The vertical singlet–triplet gap of isatin, by partitioning

Isatin, C₈H₅NO₂, has the SMILES O=C1Nc2ccccc2C1=O, whose order numbers its heavy atoms. It is held planar, with these (y, z) in Å: O1 (0.71, 3.67), C2 (0.45, 2.49), N3 (1.35, 1.43), C4 (0.71, 0.19), C5 (1.28, −1.08), C6 (0.40, −2.18), C7 (−0.99, −2.02), C8 (−1.54, −0.74), C9 (−0.69, 0.36), C10 (−0.96, 1.80), O11 (−2.01, 2.41). Hydrogens lie on the outer bisectors, with N–H = 1.01 Å and C–H = 1.09 Å. Ĥ is the Coulomb Hamiltonian of 8 of its 12 valence π electrons (68 electrons in all are frozen) in 8 orbitals: π₃² π₄² π₅² π₆² of Hartree–Fock (RHF) in 6-31G, and the lowest 4 of the 5 virtual π combinations closest to the STO-3G space. Its rounded integrals define a finite-basis problem, not the continuum one. Energies are in mEh, with totals counted from E(RHF) = −509.824 Eh. The Fock levels are π₃ −537 (25% on O11), π₄ −464, π₅ −374 (27% on C5), π₆ −335 (27% on C7), π₇ 94 (22% each on C10 and O11), π₈ 193 (29% on C8), π₉ 233 (22% on C7) and π₁₀ 324 (28% each on C10 and C2). Percentages are uncertified weights of orbitals on atoms and, below, of vectors in excitations i → a of the RHF determinant (only the largest are listed). The active orbitals are then relaxed to minimize the mean energy of the two states below (CASSCF), and keep their names.

Bound G = E(triplet) − E(singlet) between the lowest states of each spin in these orbitals (labels in Cs), from growing sets of perturbatively selected configurations. Bounds are rounded outwards. Widths are taken from the printed bounds; other table entries, intermediate steps and diagnostics use unrounded values.

As an exception, the bounds on G come from the printed bounds on the two energies. The Ritz bound U is rounded up.

Each set starts from the heaviest configuration in its spin's lowest state, as found by an untimed diagonalization. The kept configurations give a Ritz bound U, with residual r. Replacing Ĥ's block among the others by anything smaller gives a lower bound, as a small Schur complement. Two choices are a flat floor q, and a scaled diagonal U + κ(D − U), with D each configuration's mean energy. The best q and κ are found from that whole block, and proved by Cholesky factorizations. For small r, the scaled bound is usually about U − e₂/κ, where e₂ = Σr²/(D − U) is the second-order correction.

The singlet (1764 ¹A′ states) starts from RHF's occupations. Its largest second-order terms are 5.05 (π₅ π₆ → π₈ π₉), 4.82 (π₅² → π₈²) and 3.81 (π₅ π₆ → π₇ π₈). With a residual norm of 224.91 and q = 98, the flat bound is 49.91 − √(48.09² + 224.91²) ≈ −180.1.
kept | ms | U | ‖r‖ | q | flat bound | e₂ | κ | scaled bound | state that limits κ
1 | 2600 | 1.9 | 225 | 98 | −180.1 | 63.5 | 0.24 | −145.5 | 31% π₆ → π₇
6 | 1600 | −10.8 | 206 | 103 | −168.5 | 48.9 | 0.26 | −132.4 | 28% π₆ → π₇
29 | 1500 | −37.2 | 167 | 118 | −160.4 | 28.0 | 0.34 | −113.5 | 23% π₆ → π₇
107 | 5100 | −63.0 | 95.4 | 215 | −104.8 | 6.74 | 0.52 | −78.1 | 2.1% π₄² π₅ → π₇ π₉ π₁₀
313 | 1700 | −68.7 | 61.7 | 401 | −78.6 | 2.32 | 0.57 | −73.3 | 3.4% π₃ π₄² → π₇² π₉
794 | 3400 | −71.12 | 26.8 | 797 | −72.03 | 0.398 | 0.66 | −71.77 | 3.0% π₃ π₄² → π₈² π₉
With 313 kept, the scaled bound is 1.7 under the uncertified −71.569, and the flat one 7.0. Plain U − e₂ is no bound: with 1 kept it gives −61.6, above that −71.569.

The triplet (2352 ³A′ states) starts from π₆ → π₇. Left outside is a state that is 50% π₅ → π₇, too low for a useful κ. With a residual norm of 216.64 and q = 75, the flat bound is 120.42 − √(45.42² + 216.64²) ≈ −101.0.
kept | ms | U | ‖r‖ | q | flat bound | e₂ | κ | scaled bound | state that limits κ
1 | 4200 | 165.9 | 217 | 75 | −101.0 | – | – | – | 50% π₅ → π₇
7 | 5300 | 137.0 | 206 | 153 | −70.9 | 61.9 | 0.07 | −54.0 | 73% π₅ → π₈
33 | 4700 | 111.5 | 190 | 197 | −58.0 | 42.9 | 0.26 | −10.2 | 51% π₄ → π₇
132 | 6000 | 86.2 | 151 | 355 | 3.7 | 22.1 | 0.45 | 34.1 | 10% π₆² → π₇ π₉
401 | 4800 | 65.8 | 94.7 | 461 | 37.6 | 6.90 | 0.55 | 51.2 | 1.9% π₃ π₅ π₆² → π₇² π₈ π₉
1058 | 9100 | 58.6 | 45.5 | 699 | 54.9 | 1.24 | 0.66 | 56.5 | 2.6% π₄ π₆ → π₉²
With 401 kept, the scaled bound is 6.0 under the uncertified 57.169, and the flat one 20. Plain U − e₂ is no bound: with 7 kept it gives 75.1, above that 57.169. Ignoring the signs outside the kept 401, as Gershgorin's discs do, would cut κ from 0.55 to −1.32.

Row by row, with the better lower bound, G lies in [−102.9, 311.4], [−43.2, 269.4], [27.0, 225.0], [97.1, 164.3], [119.9, 139.1] and [127.62, 130.37]. The last is [3.472, 3.548] eV, with a width of 2.1% of the uncertified |G| = 128.7 mEh. In this space the singlet is lower, as row 3 is the first to show.